Finite-size gap criteria for a 5-state chain with a matrix-product ground state

On an infinite chain with the states |0⟩, |1⟩, |2⟩, |3⟩, |4⟩, Ω has amplitudes ⋯A(s₁)A(s₂)⋯, where
A(0) = [[0,0,0], [2,0,0], [0,1,0]]
A(1) = [[0,0,0], [0,0,0], [3,0,0]]
A(2) = [[0,1,0], [0,0,−2], [0,0,0]]
A(3) = [[0,0,1], [0,0,0], [0,0,0]]
A(4) = [[1,0,0], [0,1,0], [0,0,1]]
In H = Σhᵢ, each h projects 2 adjacent sites on the kernel of their density matrix in Ω. Bound the bulk gap Δ.

All bounds are rounded outwards (lower ones down, upper ones up). The percentage width comes from the printed bounds.

The entries of A(s₁)A(s₂) give the 2-site states that occur in Ω:
(1,1): 2|20⟩ + 3|31⟩ + |44⟩
(1,2): |24⟩ + |30⟩ + |42⟩
(1,3): −2|22⟩ + |34⟩ + |43⟩
(2,1): 2|04⟩ − 6|21⟩ + 2|40⟩
(2,2): 2|02⟩ − 2|20⟩ + |44⟩
(2,3): 2|03⟩ − 2|24⟩ − 2|42⟩
(3,1): 2|00⟩ + 3|14⟩ + 3|41⟩
(3,2): |04⟩ + 3|12⟩ + |40⟩
(3,3): −2|02⟩ + 3|13⟩ + |44⟩
They span 9 of 25 dimensions. Products of length 2 span all 3×3 matrices and 3 sites have exactly 9 zero-energy states. So on any longer stretch those differ only by their end indices, and Ω is the infinite chain's only one. The range of h is the orthogonal complement, spanned by these orthogonal vectors (squared norms in brackets):
φ₁ = |01⟩ (1); φ₂ = |10⟩ (1); φ₃ = |11⟩ (1); φ₄ = |23⟩ (1); φ₅ = |32⟩ (1); φ₆ = |33⟩ (1)
φ₇ = |14⟩ − |41⟩ (2); φ₈ = 3|00⟩ − |14⟩ − |41⟩ (11)
φ₉ = 2|02⟩ + 2|13⟩ + |20⟩ − 2|44⟩ (13); φ₁₀ = |02⟩ + 2|20⟩ − 2|31⟩ + 2|44⟩ (13)
φ₁₁ = |24⟩ − |42⟩ (2); φ₁₂ = 2|03⟩ + |24⟩ − 2|30⟩ + |42⟩ (10)
φ₁₃ = |04⟩ − |40⟩ (2); φ₁₄ = 3|04⟩ − 2|12⟩ + 2|21⟩ + 3|40⟩ (26)
φ₁₅ = |34⟩ − |43⟩ (2); φ₁₆ = |22⟩ + |34⟩ + |43⟩ (3)

H² is H plus anticommutators, and only those of overlapping terms can be negative. Projectors obey {h₁,h₂} ≥ −c(h₁ + h₂), where c² is the largest eigenvalue x < 1 of h₁h₂. Its distinct blocks with such an x above 0, with the inner products of the unnormalized vectors:
φ₁|4⟩, φ₂|4⟩, φ₃|2⟩, φ₇|0⟩, φ₈|0⟩, φ₁₃|1⟩, φ₁₄|1⟩ against |4⟩φ₁, |4⟩φ₂, |2⟩φ₃, |0⟩φ₇, |0⟩φ₈, |1⟩φ₁₃, |1⟩φ₁₄: [[0,0,0,1,−1,0,0], [0,0,0,0,0,1,3], [0,0,0,0,0,0,−2], [0,−1,0,0,0,−1,3], [0,−1,0,0,9,1,−3], [−1,0,0,−1,−1,0,0], [3,0,2,−3,−3,0,−4]]; (x − 1)⁴(81796x³ − 71564x² + 7264x − 81) = 0; x = 0.760
φ₂|0⟩, φ₃|4⟩, φ₇|1⟩, φ₈|1⟩ against |0⟩φ₁, |4⟩φ₃, |1⟩φ₇, |1⟩φ₈: [[0,0,0,3], [0,0,1,−1], [0,−1,−1,−1], [3,−1,1,1]]; (484x − 81)(x − 1)³ = 0; x = 81/484
On the 18 states connected to |002⟩ h₁ and h₂ have ranks 10 and 10; x = 0.504
On the 19 states connected to |003⟩ h₁ and h₂ have ranks 10 and 10; x = 0.648
On the 15 states connected to |004⟩ h₁ and h₂ have ranks 9 and 9; x = 0.504
On the 18 states connected to |022⟩ h₁ and h₂ have ranks 10 and 10; x = 0.561
On the 15 states connected to |023⟩ h₁ and h₂ have ranks 9 and 9; x = 0.425
φ₄|4⟩, φ₅|4⟩, φ₆|0⟩, φ₁₁|3⟩, φ₁₂|3⟩, φ₁₅|2⟩, φ₁₆|2⟩ against |4⟩φ₄, |4⟩φ₅, |0⟩φ₆, |3⟩φ₁₁, |3⟩φ₁₂, |2⟩φ₁₅, |2⟩φ₁₆: [[0,0,0,0,0,1,1], [0,0,0,1,1,0,0], [0,0,0,0,−2,0,0], [−1,0,0,0,0,−1,1], [1,0,2,0,−4,−1,1], [0,−1,0,−1,1,0,0], [0,1,0,−1,1,0,1]]; (x − 1)⁴(900x³ − 844x² + 192x − 1) = 0; x = 0.561
φ₅|2⟩, φ₆|4⟩, φ₁₅|3⟩, φ₁₆|3⟩ against |2⟩φ₄, |4⟩φ₆, |3⟩φ₁₅, |3⟩φ₁₆: [[0,0,0,1], [0,0,1,1], [0,−1,−1,1], [1,1,−1,1]]; (36x − 1)(x − 1)³ = 0; x = 1/36
So c ≤ 0.872: H² ≥ (1 − 2c)H has coefficient −0.744 and fails.

Finite-size criteria. Let εₘ be the least nonzero level of m consecutive terms. Here ε₄ ≥ 0.1484, so for weights wⱼ the translates of (Σwⱼhⱼ)² sum to at least ε₄(Σwⱼ)²H/4, by Cauchy–Schwarz. That sum counts the products of terms n apart with weight qₙ = Σwⱼwⱼ₊ₙ. Compared with q₁H², it lacks only products of commuting terms, which are ≥ 0, and h² = h bounds its excess.
Knabe's flat weights: w = (1, 1, 1, 1), q = (4, 3, 2, 1), so 3H² + H ≥ (4²/4)·0.1484H, which is empty unless ε₄ > 1/4.
Gosset and Mozgunov's j(m + 1 − j): w = (2, 3, 3, 2), q = (26, 21, 12, 4), so 21H² + 5H ≥ (10²/4)·0.1484H, which is empty unless ε₄ > 1/5.

The transfer map E(X) = ΣA(s)XA(s)ᵀ is [[1,1,1], [4,1,4], [9,1,1]] on X₁₁,X₂₂,X₃₃, [[1,−2], [2,1]] on X₁₂,X₂₃ (likewise transposed) and 1 on X₁₃ (likewise transposed). From (x − 1)²(x − 6)(x² + 3x + 4)(x² − 2x + 5)² = 0 its top eigenvalue is λ = 6, with left eigenvector L = diag(7, 2, 3) and right R = diag(3, 8, 7). The next in modulus is 2.24e^(±0.35πi), so the correlation length is 1.01.

Upper bound. Superpose, with phases zˣ = e^(ikx), the states in which site x has B in place of A, where B(0) = 2e₁₁ − 2e₃₃, B(1) = 0, B(2) = −4e₁₃, B(3) = 0, B(4) = e₁₂ − 2e₂₃ in matrix units eᵢⱼ. A term of H feels only the copies with B under it, and each φ with N ≠ 0 contributes:
φ | N = ⟨φ|BA + zAB⟩ | tr(N†LNR)/‖φ‖²
φ₁ | −6e₃₁ | 324
φ₂ | 6ze₃₁ | 324
φ₇ | 6e₂₁ + 3ze₃₂ | 216
φ₈ | (6+12z)e₂₁ + (−6−3z)e₃₂ | 2160/11 + (1728/11) cos k
φ₉ | (−2−2z)e₁₂ + (4−8z)e₂₃ | 1568/13 − (448/13) cos k
φ₁₀ | (−4+2z)e₁₂ + (−4−4z)e₂₃ | 1568/13 − (448/13) cos k
φ₁₁ | (−2+2z)e₁₃ | 196 − 196 cos k
φ₁₂ | (−2−2z)e₁₃ | 196/5 + (196/5) cos k
φ₁₃ | −2ze₁₁ + (2+2z)e₂₂ − 2e₃₃ | 148 + 64 cos k
φ₁₄ | (−12+6z)e₁₁ + (−6+6z)e₂₂ + (−6+12z)e₃₃ | 4356/13 − (3600/13) cos k
The sum 2019.87 − 281.555 cos k, over λ²tr(LR) = 2088, is the energy per site: 0.8999 at k = π/3. Copies 0,1,2,3 sites apart overlap by 266/87, 133/261, −0.360, −299/1566, and the Fourier sum of all overlaps is the squared norm per site, 4.366. So Δ ≤ 0.207. The single mode Σₓe^(ikx)(Oₓ − ⟨O⟩)Ω with O = |2⟩⟨3| and k = π/3 gives 0.401. Optimizing B on 1, 2, 3 sites (36, 180, 900 parameters, 10 s) gives Δ ≤ 0.189, 0.162, 0.160 at k = π/3, 17π/48, 17π/48.

The lower bounds from each length follow, but no length makes a finite-size criterion positive. A semidefinite program also finds a γ for which H² − γH splits into positive m-term pieces and positive distant products, so Δ ≥ γ.
m | largest matrix | εₘ ≥ | unknowns in the program | γ | seconds
2 | 19 | 0.1283 | 21 | fails (≈ −0.42) | 0.06
3 | 85 | 0.1401 | 768 | 0.0983 | 0.9
4 | 381 | 0.1484 | – | not run | 0.5

So 0.0983 ≤ Δ ≤ 0.160, a width of 39% of the upper bound.

Multiplying A(0) by t and rebuilding h gives these brackets, from γ on 3 terms and B on 2 sites:
t | correlation length | Δ
1/3 | 1.18 | 0 to 0.0279
1/2 | 1.12 | 0.000342 to 0.0575
1 | 1.01 | 0.0983 to 0.162
2 | 1.41 | 0.0553 to 0.131
3 | 1.53 | 0 to 0.0583